A stack of four layers of electrons

Fermions with the Coulomb interaction fill parallel planes, each with density 1/(πr_s²) and a neutralizing background in that plane, with no tunnelling. In Hartree units, we bound the ground-state energy per particle, ε, for d = 0.6, 2 and 4.

Layer | Height z | Charge | r_s | Flavours | Principal masses
1 | 0 | −1 | 2 | 4 | 0.5, 4.5
2 | d | −1 | 2 | 2 | 1, 9
3 | 2d | −1 | 3 | 4 | 0.5
4 | 3d | −1 | 2 | 6 | 1, 5

Bounds on ε are rounded outwards (lower ones down, upper ones up). Gaps and the trial's gain come from the printed numbers.

A layer with ν flavours has kinetic energy at least t = 1/(ν m r_s²), and its Fermi sea has the exchange energy −8/(3π√ν r_s), with m the masses' geometric mean and exchange reduced by the ellipse. From above, each layer is independently a sea, a polarized sea or a crystal (a polarized determinant of Gaussians on a triangular lattice). Let x be its share of the particles.

Layer | Share x | t | Exchange | Best state | Kinetic | Potential
1 | 9/31 | 0.0417 | −0.197 | polarized | 0.1667 | −0.3945
2 | 9/31 | 0.0417 | −0.279 | polarized | 0.0833 | −0.3945
3 | 4/31 | 0.0556 | −0.141 | sea | 0.0556 | −0.1415
4 | 9/31 | 0.0186 | −0.167 | polarized | 0.1118 | −0.4078
So Σxt = 0.0368 and ε ≤ −0.253.

From below (Onsager, Lieb–Narnhofer), smear each charge of layer i, and its background, over a ball of radius Rᵢ, and let zᵢⱼ be the layers' distances. By Newton's theorem that can only lower repulsion. The smeared energy is positive, once the self-energies 3x/(5R) are added. A sheet's potential is −2πn|z|, so unsmearing the backgrounds costs xᵢ⟨|zᵢⱼ + h − h′| − zᵢⱼ⟩/r_s,j² for each ordered pair of layers, h and h′ being heights in their balls. Within a layer that's 18xR/(35r_s²). For hollow shells 3/5 and 18/35 become 1/2 and 2/3.

d = 0.6 | 1 | 2 | 3 | 4
R | 1.47 | 1.36 | 1.38 | 1.53
R/r_s | 0.74 | 0.68 | 0.46 | 0.77
self-energy | 0.1185 | 0.1281 | 0.0561 | 0.1139
own background | 0.0549 | 0.0508 | 0.0102 | 0.0571
The overlap 1–2 (1.47 + 1.36 > 0.6) costs 0.0400, 3–4 (1.38 + 1.53 > 0.6) costs 0.0189, 2–3 (1.36 + 1.38 > 0.6) costs 0.0166, 2–4 (1.36 + 1.53 > 1.2) costs 0.0111, 1–3 (1.47 + 1.38 > 1.2) costs 0.0046 and 1–4 (1.47 + 1.53 > 1.8) costs 0.0020. So ε ≥ 0.0368 − 0.4166 − 0.1730 − 0.0932, which certifies −0.646.

d = 2 | 1 | 2 | 3 | 4
R | 1.94 | 1.86 | 2.11 | 2.03
R/r_s | 0.97 | 0.93 | 0.70 | 1.0
self-energy | 0.0898 | 0.0937 | 0.0367 | 0.0858
own background | 0.0724 | 0.0694 | 0.0156 | 0.0758
The overlap 1–2 (1.94 + 1.86 > 2) costs 0.0056, 3–4 (2.11 + 2.03 > 2) costs 0.0040 and 2–3 (1.86 + 2.11 > 2) costs 0.0032. The remaining overlap 1–3 costs less than 0.0001. So ε ≥ 0.0368 − 0.3060 − 0.2332 − 0.0129, which certifies −0.516.

d = 4 | 1 | 2 | 3 | 4
R | 2.2 | 2.1 | 3.1 | 2.1
R/r_s | 1.1 | 1.1 | 1.0 | 1.1
self-energy | 0.0792 | 0.0829 | 0.0250 | 0.0829
own background | 0.0821 | 0.0784 | 0.0229 | 0.0784
The overlap 2–3 (2.1 + 3.1 > 4) costs 0.0001 and 3–4 (3.1 + 2.1 > 4) costs 0.0001. The remaining overlap 1–2 costs less than 0.0001. So ε ≥ 0.0368 − 0.2700 − 0.2618 − 0.0003, which certifies −0.496.

ε ≥ | d = 0.6 | d = 2 | d = 4
equal shells | −0.680 (R = 1.14) | −0.539 (R = 1.55) | −0.520 (R = 1.8)
unequal shells | −0.679 | −0.538 | −0.516
unequal balls | −0.646 | −0.516 | −0.496
best gap/0.290, the trial's gain over Σxt | 136% | 91% | 84%